Saturation field of competing exchange on a bond-depleted body-centred cubic lattice, J = (−1, 0.8, 1, 1)

Spins 1/2 sit on an infinite body-centred cubic lattice with 1/8 of its bonds removed. Its 3D cell has four sites (A1 to A4), and A2(0,1,0) is A2 shifted by (0,1,0) cells. Each cell's 14 bonds form four symmetry classes:
class 1, J₁ = −1: A1–A2, A1–A2(0,1,0), A3–A4, A3–A4(0,1,0) (making chains)
class 2, J₂ = 0.8: A1–A2(−1,0,0), A1–A2(−1,1,0), A3–A4(−1,0,0), A3–A4(−1,1,0) (making chains)
class 3, J₃ = 1: A1–A3, A1–A3(−1,0,0), A2–A4, A2–A4(−1,0,0) (making chains)
class 4, J₄ = 1: A1–A4(−1,0,−1), A2–A3(1,−1,−1) (making dimers)
H = Σ J Sᵢ·Sⱼ − h Σ Sᶻᵢ counts each bond once, with ħ = 1. Bound h*, the least h at which the fully polarized state is a ground state.

Bounds are rounded outwards (lower ones down, upper ones up). Gaps come from the printed bounds.

Let p₁, p₂, p₃, p₄ average the singlet projector Π = 1/4 − S·S by class, and n average ν = 1/2 − Sᶻ. A cell's energy exceeds the polarized state's by 4p₁ − 3.2 p₂ − 4p₃ − 2p₄ + 4hn. Since 0 ≤ Πᵢⱼ ≤ νᵢ + νⱼ, and the antiferromagnetic couplings sum to 4.6 at A1, h* ≤ 4.6.

Give a magnon, or one flipped spin, the amplitudes u = 1, 1, 1, 1 on A1, A2, A3, A4, changing sign with each step along the first axis. A bond's Π is then (Δu)²/2, and by class Σ(Δu)² is 0, 4 × 2² = 16, 2 × 2² = 8 and 2 × 2² = 8. So h* ≥ (0.8 × 16 + 8 + 8)/(2 × 4) = 18/5 = 3.6.

This optimized state lies below the polarized one for h under its entry, by interval arithmetic.
state | h* ≥
one magnon, with Bloch phases (132°, 0°, −114°) per cell | 3.811
A search for compact bound states of two, three or four magnons found none that beats one magnon.

Spread the coefficients of 4p₁ − 3.2 p₂ − 4p₃ − 2p₄ + 4hn over a cluster to make an operator W, perhaps with added terms whose weights cancel over equivalent places. If W ≥ 0, then summing its symmetry copies shows that no state lies below the polarized one, so h* ≤ h. Here are three of 38 clusters tried with tuned weights, each the best trade-off of bound and simplicity in its size range:
I, a square with two of its 16 neighbours: A1, A2, A4(−1,0,0), A3, A1(0,0,1), A2(−1,1,1)
II, a square with four of its 18 neighbours: A1, A2, A4, A3, A1(1,0,0), A4(−1,0,0), A2(−1,1,1), A3(1,−1,−1)
III, a square with eight of its 20 neighbours: A1, A2(−1,0,0), A3(0,−1,−1), A4(−1,0,−1), A2(0,0,−1), A3(−1,0,0), A4(−1,0,0), A1(0,−1,−1), A2, A1(−1,0,0), A4(0,0,−1), A3(−1,−1,−1)
The table has the best h at which a search by Newton's method certified each, to 0.001, with the number of free weights in brackets.
cluster | sites | equal weights | tuned weights | added pair terms | added three-site terms | gap relative to 3.811 | seconds
I | 6 | 5.163 | 3.863 (3) | 3.863 (5) | 3.863 (9) | 1.4% | 0.7
II | 8 | 5.399 | 3.863 (4) | 3.863 (8) | 3.863 (16) | 1.4% | 0.7
III | 12 | 7.729 | 3.863 (4) | 3.812 (10) | not run | 0.026% | 4

At h = 3.87, number the sites of I from 1 to 6 and share out these weights evenly:
Π, class 1, total 4: 4 over 1–2
Π, class 2, total −3.2: −3.2 over 3–4; 0 over 5–6
Π, class 3, total −4: −4 over 1–4, 2–3
Π, class 4, total −2: −2 over 3–5, 4–6
ν, total 15.48: 2.6 over 1, 2; 10.88 over 3, 4; 2 over 5, 6
With 1 to 6 flipped spins, W's lowest levels are 0.0036, 0.078, 0.57, 1.1, 5.2, 15. Interval Cholesky factorization proves W ≥ 0.0036 outside the polarized state, where it vanishes, so h* ≤ 3.87. The table's 3.863 comes from a separate certificate at that h, with the weights tuned to seven decimals.

The best upper bound is the table's entry for III with added pair terms, whose certificate isn't printed. So 3.811 ≤ h* ≤ 3.812. The two sides are only 0.001 apart.